Barta's bound for the XXZ model on a trivalent cage of 4 triangles and 6 hexagons

For 16 spins 1/2, H = Σ (−SᵢˣSⱼˣ − SᵢʸSⱼʸ − 0.5 SᵢᶻSⱼᶻ) over 24 bonds: the path 1–2–…–16, 1–7, 1–16, 2–4, 3–13, 5–11, 6–8, 9–15, 10–12, 14–16. Bound the lowest energy E with total Sᶻ = 0, and the step from E to the lowest energy with Sᶻ = 1.

Bounds are rounded outwards (lower ones down, upper ones up) unless marked “about”. Errors and the step's range come from the printed bounds.

Every exchange element is −1/2, though the graph has odd loops, so E ≥ min Hψ/ψ for any ψ > 0 on the 12,870 configurations with 8 spins down. If a counts antiparallel bonds, ψ = 1 has Hψ/ψ = −3 − 0.25a. As a is at most 20 and averages 24×2×8×8/(16×15) = 64/5, −8 ≤ E ≤ −6.200.

Take ψ = tᵃ with t = 1.05. Exchanging an antiparallel bond's spins adds −½t^(the change in a) to the diagonal energy. The worst configuration at each a:
a | configurations | down spins of the worst | Hψ/ψ
20 | 6 | {1,3,4,6,9,11,12,14} | 2 − ½(16t⁻² + 4t⁻⁴) ≥ −6.902
18 | 312 | {1,3,4,6,9,10,11,14} | 1.5 − ½(t² + 4 + 11t⁻² + 2t⁻⁴) ≥ −6.863
16 | 1818 | {1,2,5,6,9,10,13,14} | 1 − ½(16) ≥ −7.000
14 | 4200 | {1,2,3,7,9,10,11,14} | 0.5 − ½(5t² + 6 + 3t⁻²) ≥ −6.617
12 | 3684 | {2,3,6,8,9,10,13,14} | −½(8t² + 4) ≥ −6.410
10 | 2136 | {1,2,3,7…11} | −0.5 − ½(2t⁴ + 6t² + 2) ≥ −6.024
8 | 636 | {1,2,3,4,7,8,9,10} | −1 − ½(4t⁴ + 4t²) ≥ −5.637
6 | 72 | {1,2,3,4,6,7,8,9} | −1.5 − ½(2t⁴ + 4t²) ≥ −4.921
4 | 6 | {1…8} | −2 − ½(4t⁴) ≥ −4.432
So E ≥ −7.000.

For comparison, a star of d bonds with Sᶻ = m has its lowest level at −Δ/4 − ½√((d+1)²/4 + (Δ² − 1)m²) if |m| ≤ (d − 1)/2, where Δ = −0.5 is the zz coupling. Its polarized states, at Δd/4, lie higher. H is half the sum of the stars of 3 bonds around every site, with the minima 0.125 − 4/4, so E ≥ ½(−16×0.875) = −7.

The eigenvector certifies −6.39708 ≤ E ≤ −6.39707. Barta's and Rayleigh's bounds, each optimized, with parameters counted after symmetry and errors relative to that upper end:
  tᵃ (1 parameter): −7.000 (9.4%) and −6.357 (0.63%)
  a factor per bond (2 parameters): −7.000 (9.4%) and −6.370 (0.42%)
  + pairs at distance 2 (4 parameters): −6.545 (2.3%) and −6.3921 (0.078%)
  + all pairs (7 parameters, 0.1 s): −6.436 (0.61%) and −6.39676 (0.0048%)
Rayleigh's best t is about 1.120, and at its unrounded value Barta's bound is about −7.02.

With 7 spins down, such functions give [−6.391, −6.34077]. So by them alone the step lies between −6.391 + 6.39676 = 0.00576 and −6.34077 + 6.436 = 0.09523. That sector's eigenvector certifies [−6.34123, −6.34122], and the two eigenvectors narrow the difference to [0.05584, 0.05586].